The quadrupole polarizability of a confined Coulomb centre, in three dimensions

One particle moves in the 3D continuum with H = −½∇² + V and V = 3/(1 − r)² − 3/(r(1 − r)) for r < 1, with a hard wall at r = 1. The positive function ψ = (1 − r)³ solves Hψ = Eψ with E = 0, and so is the ground state. For W = r² P₂(cos θ), bound α = 2⟨Wψ|(H − E)⁻¹|Wψ⟩/⟨ψ|ψ⟩ from both sides, using only averages in ψ. Bounds are rounded outwards. Widths are taken from the printed bounds; other table entries, intermediate steps and diagnostics use unrounded values.

As an exception, percentages come from the printed numbers.

The density ψ² has ⟨r²⟩ = 6/55, ⟨r³⟩ = 1/22, ⟨r⁴⟩ = 3/143, ⟨r⁵⟩ = 3/286 and ⟨r⁶⟩ = 4/715. With u = rψ′/ψ, ⟨u²r²⟩ = 54/55, ⟨u²r³⟩ = 63/110 and ⟨u²r⁴⟩ = 252/715, and by parts ⟨2urᵏ⟩ = −(k + 3)⟨rᵏ⟩. The angular factor Y = P₂(cos θ) has mean square 1/5, and −r²∇²Y = 6Y.

For a trial response Fψ, the energy above E is ½⟨|∇F|²⟩, so Hylleraas's principle reads α ≥ ⟨4FW − |∇F|²⟩. With F = f(r)Y this is (1/5)⟨4fr² − f′² − 6f²/r²⟩. The best multiple of r² gives Kirkwood's α ≥ (1/5)×(6/143)²/(12/11) = 3/9295 ≈ 0.0003227. Adding r³ gives the matrix [12/11, 6/11; 6/11, 45/143] and source v = (6/143, 3/143), so f = r²/26 and α ≥ (1/5)×(3/1859) = 3/9295 ≈ 0.00032275.

From above, take any flow J that carries the induced charge, −∇·(ψ²J) = 2ψ²W. Then ⟨4FW − |∇F|²⟩ = ⟨|J|² − |J − ∇F|²⟩, so α ≤ ⟨|J|²⟩ (Thomson's principle), with no need for a gap. For J = aY r̂ + br∇Y, any a(r) fixes 6b = 2r³ + ra′ + (2 + 2u)a, and α ≤ (1/5)⟨a² + 6b²⟩. A purely angular flow gives α ≤ (2/15)⟨r⁶⟩ = 8/10725 ≈ 0.0007460. For a = cr, the bound is (1/30)[16/715 − 2×(24/143)c + Bc²], with B = 4×(54/55) − 15×(6/55) = 126/55. At c = 20/273 it is α ≤ 328/975975 ≈ 0.0003361. Two terms have B = [126/55, 6/5; 6/5, 498/715] and the source 4v, so a = 23r/221 − r²/17 and α ≤ 778/2370225 ≈ 0.00032824.

With n terms on each side (powers 2, 3, 4, 5, … in f, and one lower in a):
n | ms | α ≥ | α ≤ | width/α
1 | 0.5 | 0.000322 | 0.000337 | 4.6%
2 | 1 | 0.0003227 | 0.0003283 | 1.7%
3 | 2 | 2/6175 | 2/6175 | 0

The bounds meet, so J = ∇F and α is exact. Kirkwood's value, 3/9295, is 0.35% too low. Read backwards with the last row, Unsöld's α ≤ 2⟨W²⟩/Δ limits the gap Δ from E to this channel's spectrum to at most 25.91.